Slowest relaxation of a stirred mixture of 3 species

N particles react by
A + B ⇌ 2B, k = 2 forward, 3 back
A + B ⇌ B + C, k = 6 forward, 9 back
A + B ⇌ 2C, k = 4 forward, 6 back
A + C ⇌ B + C, k = 4 forward, 6 back
B + C ⇌ 2C, k = 3 forward, 3 back
at rates k·nn′/N, or k·n(n − 1)/N for like reactants. Bound the master equation's least nonzero decay rate Δ, over all compositions, as N → ∞.

All bounds are rounded outwards (lower ones down, upper ones up). The percentage width comes from the printed bounds.

Write dp/dt = −Hp/N. Detailed balance holds at A:B:C = 3:2:2, so H is similar to a sum of positive terms hᵢⱼ, one for each pair of particles. Two particles: H = [[12,0,−6,−9,−12], [0,4,0,−6,0], [−2,0,6,0,0], [−6,−4,0,18,−6], [−4,0,0,−3,18]] on AB,AC,BB,BC,CC; and H = 0 on any other pair. So a pair term has norm 24.

Upper bounds. The fractions obey a′ = −12ab − 4ac + 3b² + 15bc + 6c², b′ = −2ab + 4ac − 3b² − 9bc + 9c², c′ = 14ab − 6bc − 15c². Near an equilibrium, linear observables are eigenfunctions up to an error of order 1/√N, so each nonzero eigenvalue x of the linearized dynamics is at least Δ. Among the species present, its matrix is minus the Jacobian. For absent species it is instead minus the rate matrix of one such particle in that background, which counts as lost when a reaction leaves two of them. For example, by composition A:B:C,
1:0:0 has [[0,0,0], [0,12,0], [0,0,4]], x(x − 4)(x − 12) = 0, so Δ ≤ 4.
3:2:2 has [[32,−6,−42], [−4,36,−30], [−28,−30,72]]/7, x(7x² − 140x + 564) = 0, so Δ ≤ (70 − 2√238)/7 ≤ 5.593.

Lower bounds. H² sums products of pair terms that coincide (≥ 0), share one particle (T) or are disjoint (R ≥ 0). If T + tR ≥ κH for n particles and some fixed t, averaging over the n-subsets of N particles gives T + tR(n − 3)/(N − 3) ≥ κH(N − 2)/(n − 2). For large N the left side is at most H², so Δ ≥ κ/(n − 2). For n = 3, κ is the least generalized eigenvalue away from the zero mode. On the class of connected states on which H acts:
AAB,AAC,ABB,ABC,ACC,BBB,BBC,BCC,CCC: H = [[24,0,−6,−9,−12,0,0,0,0], [0,8,0,−6,0,0,0,0,0], [−4,0,30,0,0,−18,−18,−12,0], [−12,−8,0,34,−6,0,−18,−18,−36], [−8,0,0,−3,26,0,0,−12,0], [0,0,−4,0,0,18,0,0,0], [0,0,−12,−6,0,0,42,−6,0], [0,0,−8,−6,−8,0,−6,54,−18], [0,0,0,−4,0,0,0,−6,54]], T = [[288,0,−216,−252,−240,108,270,378,324], [0,32,0,−120,0,0,108,108,216], [−144,0,744,162,120,−540,−756,−594,216], [−336,−160,324,972,0,0,−888,−756,−1926], [−160,0,120,0,416,0,126,−642,216], [16,0,−120,0,0,252,36,24,0], [120,48,−504,−296,84,108,1236,−216,252], [168,48,−396,−252,−428,72,−216,2130,−1296], [48,32,48,−214,48,0,84,−432,1998]], κ = −1.600
That proves nothing.

Lower bounds on Δ as n grows. Knabe's version uses only the n-particle gap ε and the pair term's norm, and the other columns are κ/(n − 2):
n | largest matrix | gap ε of H ≥ | Knabe (ε − 24)/(n − 2) | t = 0 | t = 1 | t = 100 | seconds
3 | 9 | 7.985 | none | fails (≈ −1.6) | fails (≈ −1.6) | fails (≈ −1.6) | 0.01
4 | 14 | 11.46 | none | fails (≈ −0.82) | fails (≈ −0.35) | 2.04 | 0.02
5 | 20 | 14.65 | none | fails (≈ −0.37) | 0.364 | 2.83 | 0.02
7 | 35 | 21.15 | none | 0.138 | 1.28 | 3.65 | 0.03
10 | 65 | 32.32 | 26/25 | 0.510 | 2.21 | 3.946 | 0.04
15 | 135 | 53.08 | 2.23 | 0.787 | 3.15 | 3.985 | 0.1
25 | 350 | 93.69 | 3.03 | 0.999 | 3.61 | 3.9926 | 0.7

So 3.9926 ≤ Δ ≤ 4, a width of 0.19% of the upper bound. A worst state (uncertified) at n = 25, t = 100 has mean composition 96:≈0:4%, against 100:0:0% for the best equilibrium above.